Cutting a 16-site piece of the square lattice into fragments: lower bounds in the attractive Hubbard model

The sites, with one orbital each, lie on a square grid:

 1   2   3   4
 5   6   7   8   9
        10  11  12  13  14
                    15  16

The 21 nearest-neighbour bonds are 1–2–3–4, 5–6–7–8–9, 10–11–12–13–14, 15–16, 1–5, 2–6, 3–7, 4–8, 7–10, 8–11, 9–12, 13–15 and 14–16. The Hamiltonian is H = −t Σ hᵢⱼ + U Σ nᵢ↑nᵢ↓, where hᵢⱼ = Σσ (c†ᵢσ cⱼσ + h.c.) hops along a bond. Here t = 1 and U = −6, so energies are in units of t.

We bound E₀, the lowest energy of this finite lattice model with 10 electrons, using interacting pieces of at most six sites.

Bounds are rounded outwards (lower ones down, upper ones up, after a tiny safety margin that can shift even round values). Gaps and percentages come from the printed numbers.

From above, the best determinant found gives −34.822 and a matrix-product state of bond dimension 200 gives E₀ ≤ −36.742, with a hopping energy of −12.2. For a lower bound, put xᵢ = nᵢ − 1 and qᵢ = xᵢ²/2. Since Σxᵢ = −6, the on-site terms equal −6Σqᵢ + 18, and any multiple μ(Σxᵢ + 6) can be subtracted. If H is cut into pieces, E₀ is at least the sum of their lowest eigenvalues, each taken over all electron numbers N and spins S (Anderson's bound).

Start with the bonds. Each term is shared equally among those of the 21 pieces that contain it. Here μ = −1.2, which leaves a constant of 25.2. Like pieces share a row.

piece | how many | N, S | energy ≥
−h₁₂ − 3q₁ − 2q₂ + 0.6x₁ + 0.4x₂ | 7 | 2, 0 | −3.636
−h₁₅ − 3(q₁ + q₅) + 0.6(x₁ + x₅) | 3 | 0, 0 | −4.201
−h₂₃ − 2(q₂ + q₃) + 0.4(x₂ + x₃) | 4 | 2, 0 | −3.237
−h₃₇ − 2q₃ − 1.5q₇ + 0.4x₃ + 0.3x₇ | 3 | 2, 0 | −3.064
−h₄₈ − 3q₄ − 1.5q₈ + 0.6x₄ + 0.3x₈ | 3 | 2, 0 | −3.475
−h₇₈ − 1.5(q₇ + q₈) + 0.3(x₇ + x₈) | 1 | 2, 0 | −2.887

So E₀ ≥ 25.2 − 7×3.636 − 3×4.201 − 4×3.237 − 3×3.064 − 3×3.475 − 2.887 = −48.307. The pieces' ground states disagree: ⟨q₁⟩ is 0.387 in {1, 2} but 0.500 in {1, 5} (the symmetry-averaged trial state has 0.453). Moving a little of a term to the piece where it contributes the higher energy raises the sum.

The next table tunes the shares, then adds a free-electron piece that spans the whole graph (its minimum is −Σ|one-electron levels|), and then lets overlapping pieces trade terms Sᵢ·Sⱼ, xᵢxⱼ and longer hops that cancel in the sum. Each entry has its own tuned μ. A linking piece is a bond that those rings miss, with its neighbours if that makes at most six.

pieces | how many | sites in each | equal | tuned | free piece | trades | gap/hopping energy | seconds
bonds | 21 | 2 | −47.89 | −46.43 | −44.03 | −44.03 | 60% | 3.3
stars (a site and its neighbours) | 16 | 3–5 | −43.42 | −39.62 | −39.62 | −39.23 | 20% | 7.4
connected triples | 38 | 3 | −45.57 | −42.24 | −41.68 | −40.55 | 31% | 16
squares with linking pieces | 7 | 4–6 | −40.57 | −39.19 | −39.19 | −39.13 | 20% | 6.6
connected sets of four | 65 | 4 | −43.34 | −39.21 | −39.21 | −38.82 | 17% | 190
fused squares (joined in pairs where they share a bond) with linking pieces | 6 | 4–6 | −39.20 | −37.84 | −37.84 | −37.73 | 8.1% | 18

For the fused squares with linking pieces, the three steps remove 55%, 0% and 4% of the equal shares' gap. The connected sets of four end above the squares with linking pieces, although the latter have up to six sites.

Here is a whole certificate on the fused squares with linking pieces, with the shares from the column “tuned” rounded. Here μ = −0.36, which leaves a constant of 20.16. A piece's slack is its mean in the trial state less its bound.

piece | copies | N, S | energy ≥ | slack
−(h₁₂ + h₁₅ + h₅₆) − 0.5h₂₃ − 0.91h₂₆ − 0.09h₃₇ − 0.67h₆₇ − 6(q₁ + q₅) − 5.73q₂ + 0.23q₃ − 5.82q₆ − 0.19q₇ + 0.36(x₁ + x₅) + 0.29x₂ + 0.09x₃ + 0.31x₆ + 0.13x₇ | 1 | 3, 1/2 | −14.164 | 0.112
−0.5h₂₃ − 0.09h₂₆ − 0.73h₃₄ − 0.63h₃₇ − 0.42h₄₈ − 0.33h₆₇ − 0.26h₇₈ − 0.27(q₂ + q₈) − 5.97q₃ − 3.37q₄ − 0.18q₆ − 2.79q₇ + 0.07x₂ + 0.23x₃ + 0.19x₄ + 0.05x₆ + 0.06x₇ + 0.09x₈ | 1 | 6, 0 | −7.756 | 0.226
−0.27h₃₄ − 0.28h₃₇ − 0.58h₄₈ − 0.47h₇₈ − 0.66h₇,₁₀ − 0.25h₈,₁₁ − 0.26h₁₀,₁₁ − 0.26q₃ − 2.63q₄ − 3.18q₇ − 2.42q₈ − 2.9q₁₀ + 0.05q₁₁ + 0.04x₃ + 0.17x₄ + 0.13(x₇ + x₈) + 0.19x₁₀ + 0.06x₁₁ | 1 | 6, 0 | −7.047 | 0.240
−0.27h₇₈ − 0.34h₇,₁₀ − h₈₉ − 0.75h₈,₁₁ − 0.59h₉,₁₂ − 0.74h₁₀,₁₁ − 0.63h₁₁,₁₂ + 0.16q₇ − 3.31q₈ − 5.62q₉ − 3.1q₁₀ − 5.86q₁₁ − 0.95q₁₂ + 0.04x₇ + 0.14x₈ + 0.29x₉ + 0.17x₁₀ + 0.23x₁₁ + 0.08x₁₂ | 1 | 6, 0 | −11.364 | 0.272
−0.41h₉,₁₂ − 0.37h₁₁,₁₂ − h₁₂,₁₃ − 0.58(h₁₃,₁₄ + h₁₃,₁₅) − 0.38q₉ − 0.19q₁₁ − 5.05q₁₂ − 6.16q₁₃ − 0.95(q₁₄ + q₁₅) + 0.07(x₉ + x₁₁) + 0.28x₁₂ + 0.39x₁₃ + 0.13(x₁₄ + x₁₅) | 1 | 2, 0 | −8.327 | 0.223
−0.42(h₁₃,₁₄ + h₁₃,₁₅) − (h₁₄,₁₆ + h₁₅,₁₆) + 0.16q₁₃ − 5.05(q₁₄ + q₁₅) − 6q₁₆ − 0.03x₁₃ + 0.23(x₁₄ + x₁₅) + 0.36x₁₆ | 1 | 3, 1/2 | −9.353 | 0.034

So E₀ ≥ 20.16 − 14.164 − 7.756 − 7.047 − 11.364 − 8.327 − 9.353 = −37.851. The slacks add up to 1.107, which is this certificate's gap up to rounding, and 25% of that lies in the piece on {7, 8, 9, 10, 11, 12}. The best entry in the table of all the cuts gives −37.73 ≤ E₀ ≤ −36.742.